The transverse-field Ising model on a 3×3 grid, at Γ = 2

With Pauli matrices on 9 sites, H = C − Γ Σ Xᵢ and C = Σ J ZᵢZⱼ over 12 bonds:
J = 1 on 1–4, 2–3, 6–9, 7–8
J = −1 on 1–2, 2–5, 3–6, 4–5, 4–7, 5–6, 5–8, 8–9
Bound the lowest energy E₀.

Bounds are rounded outwards (lower ones down, upper ones up), and the values g(b) are rounded down before they are summed. Errors come from the printed bounds.

C is least, −8, in 4 configurations, such as {3,4,6,7} down, which frustrates 4–5, 5–6. So −8 − 9×2 = −26 ≤ E₀ ≤ −18, the energy with every X = 1. Give each site half of its bonds' energy, of size at most ½Σ|J|. Xᵢ anticommutes with that, so E₀ ≥ −4×√(2² + 1²) − 4×√(2² + 1.5²) − √(2² + 2²) ≥ −21.773.

No off-diagonal element is positive, so E₀ ≥ min Hψ/ψ over configurations, for any ψ > 0 (Barta). Take ψ = r^(C/2) with r = 0.794. If flipping site i raises C by 2bᵢ, then Hψ/ψ = Σ g(bᵢ) with g(b) = −b/2 − 2×0.794ᵇ, which is at least −2.795 at b = 4, −2.502 at 3, −2.261 at 2, −2.088 at 1, −2 at 0, −2.019 at −1, −2.173 at −2, −2.496 at −3, −3.033 at −4. The worst configuration at each value of C:
C | configurations | down spins of the worst | Hψ/ψ
−8 | 4 | {3,4,6,7} | 2g(3) + 4g(2) + 2g(1) + g(0) ≥ −20.224
−6 | 32 | {3,4,7} | 2g(3) + 3g(2) + g(1) + 2g(0) + g(−1) ≥ −19.894
−4 | 80 | {3,7} | g(4) + 2g(3) + 4g(0) + 2g(−1) ≥ −19.837
−2 | 96 | {3,4,5,7} | g(3) + 2g(2) + 2g(1) + 2g(0) + g(−2) + g(−3) ≥ −19.869
0 | 88 | {1,3,4,6} | 2g(2) + 3g(1) + g(0) + 2g(−2) + g(−3) ≥ −19.628
2 | 96 | {2,3,7} | g(3) + g(2) + 2g(0) + 2g(−1) + 2g(−2) + g(−3) ≥ −19.643
4 | 80 | {3,5,7} | 2g(1) + 4g(0) + 2g(−3) + g(−4) ≥ −20.201
6 | 32 | {2,3,5,7} | g(1) + 2g(0) + g(−1) + 3g(−2) + 2g(−3) ≥ −19.618
8 | 4 | {2,3,7,8} | g(0) + 2g(−1) + 4g(−2) + 2g(−3) ≥ −19.722
So Barta's bound is E₀ ≥ −20.224.

The eigenvector certifies −19.42353 ≤ E₀ ≤ −19.42352. It has mean X ≈ 0.93, and weight ≈ 0.049 on the 4 minima of C. Optimized Barta and Rayleigh bounds, with sizes counted after symmetry, and errors from that upper end relative to the 1.42352 that it gains below −18:
  log ψ ∝ C (1 parameter): −20.215 (56%) and −19.411 (0.88%)
  a weight per bond (3 parameters): −20.054 (44%) and −19.411 (0.88%)
  + ZᵢZⱼ at distance 2 (7 parameters): −19.560 (9.6%) and −19.4223 (0.086%)
  + all ZᵢZⱼ (10 parameters): −19.528 (7.3%) and −19.42321 (0.022%)
  + any function of each bᵢ (13 parameters): −19.447 (1.6%) and −19.42350 (<0.01%)
Minimizing ⟨H⟩ subject only to ⟨O†O⟩ ≥ 0 needs no enumeration. It gives −19.497 (5.2%; 33 moments) with O spanned by 1 and single Paulis, −19.497 (5.2%; 65 moments) with bond ZZ too and −19.4257 (0.15%; 362 moments, 0.2 s) with all bond strings.

The two simple lower bounds at other fields, each retuned, with wC shared out among the sites and the rest bounded by C's minimum:
Γ | w | anticommutation ≥ | r | Barta ≥ | E₀ ≤
0.25 | 0.15 | −9.71 | 0.451 | −8.73 | −8.39
1 | 0.65 | −14.80 | 0.674 | −12.78 | −11.63
3 | 1 | −29.68 | 0.8517 | −28.53 | −27.97
10 | 1 | −90.85 | 0.9514 | −90.46 | −90.29